Barta bounds for the 1sσ level of He⁺ beside an antiproton at R = 2

An electron in ℝ³ has H = −½Δ − 2/r_A + 1/r_B in atomic units, with A and B fixed 2 apart. With ξ = (r_A+r_B)/2 and η = (r_B−r_A)/2, 1sσ is f(ξ)g(η), where f has no node and g has no node. We enclose its energy E without any integral.

Bounds are rounded outwards (lower ones down, upper ones up). Gaps come from the printed bounds.

For E = −(1/2)p², 2r_Ar_B(H−E) acts on fg as the sum of
X = −(ξ²−1)∂² − 2ξ∂ + p²(ξ²−1) − 2ξ and Y = −(1−η²)∂² + 2η∂ + p²(1−η²) − 6η.
X's lowest eigenvalue α and Y's lowest β grow with p and cancel at 1sσ, so α + β ≥ 0 at some p proves E ≥ −(1/2)p². By Barta's inequality they lie within the ranges of Xf/f and Yg/g for positive trial functions.

From below, take p = 1.7395, t = (ξ−1)/(ξ+1) in [0,1), and f = (ξ+1)^(−0.4251) e^(−1.7395ξ)h(t). Then Xf/f has the term (3.479×0.5749 − 2)ξ ≥ 0.0000771, and the rest is 1.9040 − 0.1807t − [t(1−t)²h″ + (1 − 9.8082t + 1.8502t²)h′]/h. Put h = exp(∫v dt) with v = 0.0227. That makes the rest
1.8813 + 0.0414t − 0.0410t² − 0.0005t³,
whose turning and end values are 1.8813 at t = 0, 1.8917 at 0.50 and 1.8813 at 1. Adding the ξ term's 0.0000771, α ≥ 1.881.
Put g = exp(∫v dη) with v = 2.2742 − 0.2974η + 0.0837η². Then Yg/g = 3.0259 − 6η − 3.0259η² − (1−η²)(4.8746 − 1.1853η + 0.4691η² − 0.0498η³ + 0.0070η⁴) + 2η(2.2742 − 0.2974η + 0.0837η²)
= −1.8487 − 0.2663η + 0.7848η² − 0.9681η³ + 0.4621η⁴ − 0.0498η⁵ + 0.0070η⁶,
whose turning and end values are 0.6894 at η = −1, −1.8806 at 0.33, −1.8788 at 0.60, −1.8810 at 0.89 and −1.8790 at 1. So β ≥ −1.881, α + β ≥ 0, and E ≥ −(1/2)(1.7395)² ≥ −1.5130. Here and below, coefficients are shown rounded, but each step and value uses the exact ones.

From above, take p = 1.72, and f = (ξ+1)^(−0.42) e^(−1.72ξ)h(t). Then Xf/f has the term (3.44×0.58 − 2)ξ ≤ −0.0048, and the rest is 1.8648 − 0.1764t − [t(1−t)²h″ + (1 − 9.72t + 1.84t²)h′]/h. Put h = exp(∫v dt) with v = 0.02. That makes the rest
1.8448 + 0.0176t − 0.036t² − 0.0004t³,
whose turning and end values are 1.8448 at t = 0, 1.8469 at 0.24 and 1.8260 at 1. Adding the ξ term's −0.0048, α ≤ 1.843.
Put g = exp(∫v dη) with v = 2.58 − 0.93η + 0.42η². Then Yg/g = 2.9584 − 6η − 2.9584η² − (1−η²)(5.7264 − 3.9588η + 3.0321η² − 0.7812η³ + 0.1764η⁴) + 2η(2.58 − 0.93η + 0.42η²)
= −2.768 + 3.1188η − 2.1241η² − 2.3376η³ + 2.8557η⁴ − 0.7812η⁵ + 0.1764η⁶,
whose turning and end values are −1.8600 at η = −1, −4.4601 at −0.60, −1.8474 at 0.63, −1.8796 at 0.90 and −1.8600 at 1. So β ≤ −1.847, α + β ≤ −0.004, and E ≤ −(1/2)(1.72)² ≤ −1.479.

At p = 1.7395, α's floor 1.881 becomes 1.72 without the coefficient 0.0227. At p = 1.7395, β's floor −1.881 becomes −6.43 without the coefficient 2.2742, −2.49 without the coefficient −0.2974 and −2.05 without the coefficient 0.0837.

Tuning p and the polynomials in the two exponents, of the listed degrees in t and η, gives these bounds on E. It starts from a fit to the finite-difference results below. The slack is how far the floors lie under α and β at the true p.
degrees | lower | upper | gap/(−E) | slack under α, β | time
0, 0 | −7.65 | none | – | 0.2, 4 | 6 ms
0, 1 | −1.63 | −0.49 | 76% | 0.2, 0.07 | 40 ms
1, 2 | −1.52 | −1.37 | 9.9% | 0.004, 0.01 | 70 ms
1, 3 | −1.513 | −1.485 | 1.9% | 0.004, 0.003 | 80 ms
2, 4 | −1.5100 | −1.5047 | 0.35% | 7×10⁻⁵, 0.001 | 0.1 s
3, 6 | −1.50948 | −1.50900 | 0.032% | 3×10⁻⁶, 0.0002 | 0.2 s
4, 8 | −1.509392 | −1.509311 | 0.0054% | <10⁻⁶, 7×10⁻⁵ | 0.2 s

Finite differences, uncertified, give E ≈ −1.50936 and α = −β ≈ 1.880. At degree 3, the best Yg/g touches its floor at 0.33 (weight 0.20) and 0.88 (weight 0.80), the weights being the Lagrange multipliers of the search for the highest floor. As a distribution these have ⟨η⟩ = 0.77 and ⟨η²⟩ = 0.64, against the true 0.77 and 0.64.